13 strictly correlated electrons in a dome-shaped dot

In the continuous plane, 13 electrons have a density ρ ∝ √(1 − r²/4) for r < 2. Pairs at distance d repel with w = 1/d − 1/√(d² + 16). V is the least mean repulsion of any plan, a joint distribution of the 13 positions with density ρ.

Bounds on V are rounded outwards (lower ones down, upper ones up), and percentages come from the printed numbers unless stated otherwise.

A first bound uses only ∫r²ρ = 13·1.6 = 20.8. As Σ_{i<j} d² = 13Σ|r_i|² − |Σr_i|², the mean d² of the 78 pairs is at most (1/6)·20.8 ≈ 3.467, and since w is falling and convex in d², V is at least 78 times w at that d²: V ≥ 24.2.

Upper bounds. The mean number N(r) within r is 1, 2, … at r = 0.456, 0.649, 0.801, 0.933, 1.05, 1.16, 1.27, 1.37, 1.48, 1.58, 1.69, 1.81. Cut ρ into 2600 thin annuli of equal weight, deal them into 200 equally likely configurations, optimize each one's angles and rotate it at random. Placing electrons at N(r) = t, 1 + t, 2 + t, … for 0 < t < 1 gives V ≤ 35.606, the zigzag t, 2 − t, 2 + t, 4 − t, 4 + t, … gives 35.516, and annealing the deal gives 35.478 (13 s).

Lower bounds. Suppose w ≥ g = u(r) + u(r′) + Σ_{l≤L} K_l(r, r′) cos lθ at all radii and mutual angles θ, where each kernel K_l is positive semidefinite. Summed over all pairs and self-pairs, its term is a sum of squared multipole moments, which average at least those of ρ (zero for l > 0). So V ≥ 12∫ρu + ½∬ρρK₀ − ½Σ∫ρK_l(r, r). A semidefinite program finds g in 20 radial splines, and interval arithmetic checks it everywhere, lowering it slightly where needed. Gaps to the best plan are relative to its repulsion:
L | unknowns | V ≥ | gap | time | g at r = r′ = 1.2
0 | 210 | 19.381 | 45% | 3 s | 0.202
1 | 420 | 28.747 | 19% | 4 s | 0.358 + 0.240 cos θ
2 | 630 | 32.648 | 8.0% | 5 s | 0.458 + 0.386 cos θ + 0.131 cos 2θ
3 | 840 | 34.348 | 3.2% | 5 s | 0.525 + 0.486 cos θ + 0.209 cos 2θ + 0.073 cos 3θ
4 | 1050 | 35.067 | 1.2% | 9 s | 0.571 + 0.558 cos θ + 0.268 cos 2θ + 0.119 cos 3θ + 0.040 cos 4θ
6 | 1470 | 35.422 | 0.16% | 11 s | 0.619 + 0.635 cos θ + 0.332 cos 2θ + 0.170 cos 3θ + 0.080 cos 4θ + 0.032 cos 5θ + 0.008 cos 6θ
8 | 1890 | 35.432 | 0.13% | 20 s | 0.626 + 0.647 cos θ + 0.342 cos 2θ + 0.179 cos 3θ + 0.088 cos 4θ + 0.038 cos 5θ + 0.013 cos 6θ + 0.003 cos 7θ
12 | 2730 | 35.434 | 0.12% | 36 s | 0.626 + 0.646 cos θ + 0.341 cos 2θ + 0.178 cos 3θ + 0.087 cos 4θ + 0.037 cos 5θ + 0.013 cos 6θ + 0.003 cos 7θ
Terms of g under 0.0005 in size are left out.

So 35.434 ≤ V ≤ 35.478. What follows is uncertified. In the best plan, multipole fluctuations account for 3% of the unrounded gap (l = 0), 6% (l = 1), 4% (l = 2), 9% (l = 3), 3% (l = 4), 4% (l = 6) and 4% (l = 7). The rest is any other l, w − g on the plan's pairs, and discretization.

The bound's derivative approximates the Kantorovich potential v = δV/δρ; a trap −v would balance the repulsion. The last three columns are averages over the best plan, for an electron at r and for the count within r:
r | N(r) | ρ | v − v(1.9) | outward force | distance to nearest neighbour | count's variance
0.2 | 0.19 | 1.5 | 4.73 | 0.64 | 0.82 | 0.2
0.35 | 0.59 | 1.5 | 4.60 | 1.1 | 0.84 | 0.2
0.63 | 1.89 | 1.5 | 4.15 | 2.0 | 0.82 | 0.3
0.83 | 3.21 | 1.4 | 3.70 | 2.6 | 0.86 | 0.3
1 | 4.56 | 1.3 | 3.21 | 3.2 | 0.84 | 0.8
1.1 | 5.43 | 1.3 | 2.88 | 3.5 | 0.84 | 0.7
1.3 | 7.29 | 1.2 | 2.14 | 3.9 | 0.88 | 0.2
1.4 | 8.27 | 1.1 | 1.75 | 3.9 | 0.89 | 0.6
1.6 | 10.19 | 0.93 | 1.00 | 3.6 | 0.96 | 0.8
1.7 | 11.10 | 0.82 | 0.648 | 3.4 | 0.97 | 0.4
1.9 | 12.60 | 0.48 | 0 | 3.0 | 1.0 | 0.3

How closely the rounded series for g follow w at r = r′ = 1.2 (rounded and not yet lowered, they can slightly exceed it):
θ | w | L = 1 | L = 2 | L = 4 | L = 12
15° | 2.943 | 0.590 | 0.944 | 1.446 | 1.723
30° | 1.363 | 0.566 | 0.858 | 1.168 | 1.265
45° | 0.845 | 0.528 | 0.731 | 0.841 | 0.846
60° | 0.594 | 0.478 | 0.586 | 0.577 | 0.590
75° | 0.450 | 0.420 | 0.444 | 0.419 | 0.448
90° | 0.359 | 0.358 | 0.327 | 0.343 | 0.359
105° | 0.299 | 0.296 | 0.245 | 0.299 | 0.300
120° | 0.259 | 0.238 | 0.200 | 0.257 | 0.260
150° | 0.215 | 0.150 | 0.189 | 0.202 | 0.215
180° | 0.202 | 0.118 | 0.203 | 0.202 | 0.203

Each program's dual is a relaxed pair distribution. In any plan 13 + 2⟨Σ_{i<j} cos lθ⟩ is a mean square, but these distributions need to keep it nonnegative only for l ≤ L:
l | L = 1 | L = 2 | L = 4 | L = 12 | plan
1 | 0.4 | 0.1 | 0.2 | 0.3 | 0.3
2 | −138 | 1.5 | 0.3 | 0.3 | 0.5
3 | 48 | −128 | 2.8 | 0.7 | 1.3
4 | 150 | 57 | 6 | 7 | 8
5 | −40 | 27 | −84 | 6 | 4
6 | −105 | 127 | 75 | 1.4 | 1.8